Two-electron density-matrix bounds for H₃PNH⁺, (7e, 6o)

The model geometry is Cs, with these bond lengths in Å: P–N 1.67; N–H1 1.03; P–H2, P–H4 1.40; P–H3 1.41. Angles: H3–P–N 121°, H2–P–N 106°, H1–N–P 120°. Dihedrals: H2–P–N–H1 123°, H3–P–N–H1 0°. H is the Coulomb Hamiltonian of 7 electrons in the 6 natural orbitals of a ²A″ CASSCF/def2-SVP solution, with 9 inner orbitals (7 a′, 2 a″) kept full. This finite model is defined by its integrals in double precision, and its lower bounds say nothing about the continuum.

Orbitals (Cs labels; main atomic weights):
1 (a′): on N; N 2s 65%, N 2p 25%
2 (a′): σ(N–H1); N 2p 53%, H1 1s 33%
3 (a′): σ(P–N); N 2p 62%, P 3p 24%
4 (a″): N 2p
5 (a′): σ*(P–N); P 3p 31%, N 2p 22%, N 2s 13%, non-valence 15%
6 (a′): σ*(N–H1); H1 1s 54%, N 2p 31%

The determinant Φ with occupations |222100⟩ and unpaired spins up lies at −397.0374 hartree. E is H's lowest doublet eigenvalue, in millihartree (mEh) from there, and −E will be called the correlation energy. How closely does each positivity condition bound E, and what does it forbid?

Energy bounds are rounded outwards (lower ones down, upper ones up). The gaps and percentages that follow come from the printed numbers, and are rounded down where marked ≥.

⟨H⟩ is linear in the one- and two-electron density matrices (the moments), so its minimum under conditions that every state obeys is a lower bound, here certified in interval arithmetic. The minimizing moments are called the optimum. With annihilators a, occupations n = a†a and their total N, ⟨B†B⟩ ≥ 0 for any linear combination B of monomials aa (D), a†a† (Q) or a†a (G). For aaa (T1) or a†aa (T2), the three-electron terms cancel in ⟨B†B + BB†⟩ ≥ 0. With S_z = S = 1/2, the sum rules are ⟨X(N↑ − 4)⟩ = ⟨X(N↓ − 3)⟩ = ⟨XS₊⟩ = 0 for X = 1 or a†a. They fix 6 ↑↑, 12 ↑↓ and 3 ↓↓ electron pairs, and 1, 6 and 3 hole pairs. The 578 distinct moments fill blocks of these sizes.
operators | A′ | A″
D, Q, ΔS_z = 0 | 26 | 10
D, Q, ΔS_z = ±1 | 10 | 5
G, ΔS_z = 0 | 52 | 20
G, ΔS_z = ±1 | 26 | 10
T1, ΔS_z = ±1/2 | 55 | 35
T1, ΔS_z = ±3/2 | 10 | 10
T2, ΔS_z = ±1/2 | 195 | 111
T2, ΔS_z = ±3/2 | 55 | 35

H couples Φ by V = 156 mEh to a function with occupations |220120⟩ that lies Δ = 1628 above it, so those two alone reach about Δ/2 − √(V² + Δ²/4) = −15. Full CI (95 ²A″ functions) gives a state Ψ with the leading weights |222100⟩ 0.976, |220120⟩ 0.0080, |202102⟩ 0.0064, |211111⟩ 0.0046, |221110⟩ 0.0012, |212101⟩ 0.0011 and occupations 1.998, 1.979, 1.976, 1.000, 0.025, 0.021. Ψ proves E ≤ −45.8485 and is numerically exact, so a lower bound's gap to that is its own slack. Among cheaper upper bounds, CISD (52 functions) gives −45.23 and CISDT (86 functions) gives −45.36, with excitations counted by orbital occupations.

In the ladder, Pauli caps each spin orbital at one electron. An eigenvalue is the least value of a condition's mean square over B with coefficients of norm 1, and the last column has those below −10⁻⁵ of the next two conditions, at each optimum.
conditions | E ≥ | gap | gap over −E | seconds | eigenvalues
D | −3206 | 3160.1515 | 6893% | 0.2 | Q −2.3, G −8.3
D+Pauli | −1616 | 1570.1515 | 3425% | 0.2 | Q −1.0, G −3.7
DQ | −130.3 | 84.4515 | 184% | 0.2 | G −0.24, T1 −0.095
DG | −52.96 | 7.1115 | 16% | 0.4 | Q −0.015, T1 −0.014
DQG | −48.33 | 2.4815 | 5.4% | 0.4 | T1 −0.0021, T2 −0.0030
DQG+T1 | −46.617 | 0.7685 | 1.7% | 0.7 | T2 −0.00083
DQG+T2 | −45.9045 | 0.0560 | 0.12% | 4.0 | –
DQG+T1+T2 | −45.9044 | 0.0559 | 0.12% | 4.6 | –

D alone lets orbital 2 [σ(N–H1)] hold 3.13 electrons, and Pauli closes 50% of the D gap.

The D+Pauli optimum violates Q, for example on orbitals 1 [on N] and 2 [σ(N–H1)]. Take B₁ = a†₁↓a†₂↑ and B₂ = a†₂↑a†₂↓.
rounded mean of | Ψ | D+Pauli
B₁†B₁ = (1−n₁↓)(1−n₂↑) = 1 − n₁↓ − n₂↑ + n₁↓n₂↑ | 0.000 | 0.547
B₂†B₂ = (1−n₂↑)(1−n₂↓) = 1 − n₂↑ − n₂↓ + n₂↑n₂↓ | 0.008 | −0.159
B₁†B₂ = (1 − n₂↑)a†₂↓a₁↓ | 0.000 | −0.911
The last column's −0.159 for B₂ is already impossible, and the cross term makes it worse. For B = B₁ + B₂, ⟨B†B⟩ = 0.547 − 0.159 − 2×0.911 = −1.434, against 0.008 in Ψ. In all, Q closes 95% of the D+Pauli gap. Imposing this 2×2 block alone gives E ≥ −1504, or 7.5% of the gain from Q. All of Q on these 2 orbitals gives E ≥ −1294, or 22% of that gain.

The DQ optimum violates G, for example on orbitals 5 [σ*(P–N)] and 6 [σ*(N–H1)]. For B = a†₅↓a₆↓, B†B = (1−n₅↓)n₆↓ = n₆↓ − n₅↓n₆↓ has the mean 0.010 in Ψ, but −0.025 in that optimum. In all, G closes 97% of the DQ gap. Imposing this inequality alone gives E ≥ −126.3, or 4.9% of the gain from G. All of G on these 2 orbitals gives E ≥ −121.4, or 11% of that gain.

The DG optimum violates Q, for example on orbitals 1 [on N], 2 [σ(N–H1)] and 6 [σ*(N–H1)]. Take B₁ = a†₆↑a†₆↓, B₂ = a†₂↑a†₂↓ and B₃ = a†₁↑a†₁↓.
rounded mean of | Ψ | DG
B₁†B₁ = (1−n₆↑)(1−n₆↓) = 1 − n₆↑ − n₆↓ + n₆↑n₆↓ | 0.9857 | 0.9852
B₂†B₂ = (1−n₂↑)(1−n₂↓) = 1 − n₂↑ − n₂↓ + n₂↑n₂↓ | 0.0075 | 0.0080
B₃†B₃ = (1−n₁↑)(1−n₁↓) = 1 − n₁↑ − n₁↓ + n₁↑n₁↓ | 0.0005 | 0.0018
B₁†B₂ = a₆↓a₆↑a†₂↑a†₂↓ = a†₂↑a†₂↓a₆↓a₆↑ | −0.0804 | −0.0907
B₁†B₃ = a₆↓a₆↑a†₁↑a†₁↓ = a†₁↑a†₁↓a₆↓a₆↑ | −0.0164 | −0.0492
B₂†B₃ = a₂↓a₂↑a†₁↑a†₁↓ = a†₁↑a†₁↓a₂↓a₂↑ | 0.0012 | −0.0010
For B = B₁ + 5B₂ + 5B₃, the last column gives ⟨B†B⟩ = 0.9852 + 25×0.0080 + 25×0.0018 − 10×0.0907 − 10×0.0492 − 50×0.0010 = −0.2188, against 0.2777 in Ψ. In all, Q closes 65% of the DG gap. Imposing this 3×3 block alone gives E ≥ −52.09, or 19% of the gain from Q. All of Q on these 3 orbitals gives E ≥ −51.98, or 21% of that gain.

The DQG optimum violates T1, for example on orbitals 2 [σ(N–H1)], 3 [σ(P–N)], 5 [σ*(P–N)] and 6 [σ*(N–H1)]. Take B₁ = a₆↓a₃↓a₃↑ and B₂ = a₅↓a₃↑a₂↓ (braces are anticommutators).
rounded mean of | Ψ | DQG
{B₁†, B₁} = n₃↑n₃↓n₆↓ + (1−n₃↑)(1−n₃↓)(1−n₆↓) = 1 − n₃↑ − n₃↓ − n₆↓ + n₃↑n₃↓ + n₃↑n₆↓ + n₃↓n₆↓ | 0.0157 | 0.0158
{B₂†, B₂} = n₂↓n₃↑n₅↓ + (1−n₂↓)(1−n₃↑)(1−n₅↓) | 0.0035 | 0.0027
{B₁†, B₂} = −[n₃↑ + (1−n₃↑)]a†₃↓a†₆↓a₅↓a₂↓ = −a†₃↓a†₆↓a₅↓a₂↓ | −0.0069 | −0.0074
In the last column the cross term's size exceeds the Cauchy–Schwarz limit √(0.0158×0.0027) = 0.0065. For B = B₁ + 2B₂, ⟨B†B + BB†⟩ = 0.0158 + 4×0.0027 − 4×0.0074 = −0.0030, against 0.0021 in Ψ. In all, T1 closes 69% of the DQG gap. Imposing this 2×2 block alone gains next to nothing. All of T1 on these 4 orbitals gives E ≥ −47.95, or 22% of the gain from T1.

The DQG optimum violates T2, for example on orbitals 2 [σ(N–H1)], 3 [σ(P–N)], 5 [σ*(P–N)] and 6 [σ*(N–H1)]. Take B₁ = a†₂↑a₃↓a₃↑ and B₂ = a†₆↑a₅↓a₃↑.
rounded mean of | Ψ | DQG
{B₁†, B₁} = (1−n₂↑)n₃↑n₃↓ + n₂↑(1−n₃↑)(1−n₃↓) = n₂↑ − n₂↑n₃↑ − n₂↑n₃↓ + n₃↑n₃↓ | 0.0163 | 0.0161
{B₂†, B₂} = n₃↑n₅↓(1−n₆↑) + (1−n₃↑)(1−n₅↓)n₆↑ | 0.0019 | 0.0003
{B₁†, B₂} = [n₃↑ + (1−n₃↑)]a†₃↓a†₆↑a₅↓a₂↑ = a†₃↓a†₆↑a₅↓a₂↑ | 0.0037 | 0.0036
In the last column the cross term's size exceeds the Cauchy–Schwarz limit √(0.0161×0.0003) = 0.0022. For B = B₁ − 4B₂, ⟨B†B + BB†⟩ = 0.0161 + 16×0.0003 − 8×0.0036 = −0.0079, against 0.0171 in Ψ. In all, T2 closes 98% of the DQG gap. Imposing this 2×2 block alone gains next to nothing. All of T2 on these 4 orbitals gives E ≥ −47.351, or 40% of the gain from T2.

The DQG+T1 optimum violates T2, for example on orbitals 1 [on N] and 4 [N 2p]. For B = a†₁↑a₄↓a₄↑, {B†, B} = (1−n₁↑)n₄↑n₄↓ + n₁↑(1−n₄↑)(1−n₄↓) = n₁↑ − n₁↑n₄↑ − n₁↑n₄↓ + n₄↑n₄↓ has the rounded mean 0.00000 in Ψ, but −0.00015 in that optimum. In all, T2 closes 93% of the DQG+T1 gap. Imposing this inequality alone gives E ≥ −46.615, or 0.3% of the gain from T2. All of T2 on these 2 orbitals gives E ≥ −46.615, or 0.3% of that gain.

The optima's moments, here and above, are uncertified. In this selection, n with no arrow counts both spins.
rounded mean of | Ψ | DQG+T1+T2 | DQG+T1 | DQG | DQ
n₁ | 1.998 | 1.998 | 1.997 | 1.996 | 1.965
n₂ | 1.979 | 1.979 | 1.978 | 1.978 | 1.937
n₃ | 1.976 | 1.976 | 1.975 | 1.974 | 1.935
n₄ | 1.000 | 1.000 | 1.001 | 1.002 | 1.036
n₅ | 0.025 | 0.025 | 0.026 | 0.027 | 0.065
n₆ | 0.021 | 0.021 | 0.022 | 0.023 | 0.062
a†₅↑a†₅↓a₃↓a₃↑ | −0.090 | −0.090 | −0.091 | −0.093 | −0.181
a†₆↑a†₆↓a₂↓a₂↑ | −0.080 | −0.081 | −0.081 | −0.085 | −0.177
a†₆↑a†₆↓a₁↓a₁↑ | −0.016 | −0.016 | −0.021 | −0.028 | −0.051

So −45.9044 ≤ E ≤ −45.8485. CISD provably holds at least 45.23/48.33 ≥ 93.5% of the correlation energy by DQG, and 45.23/45.9044 ≥ 98.5% by DQG+T1+T2.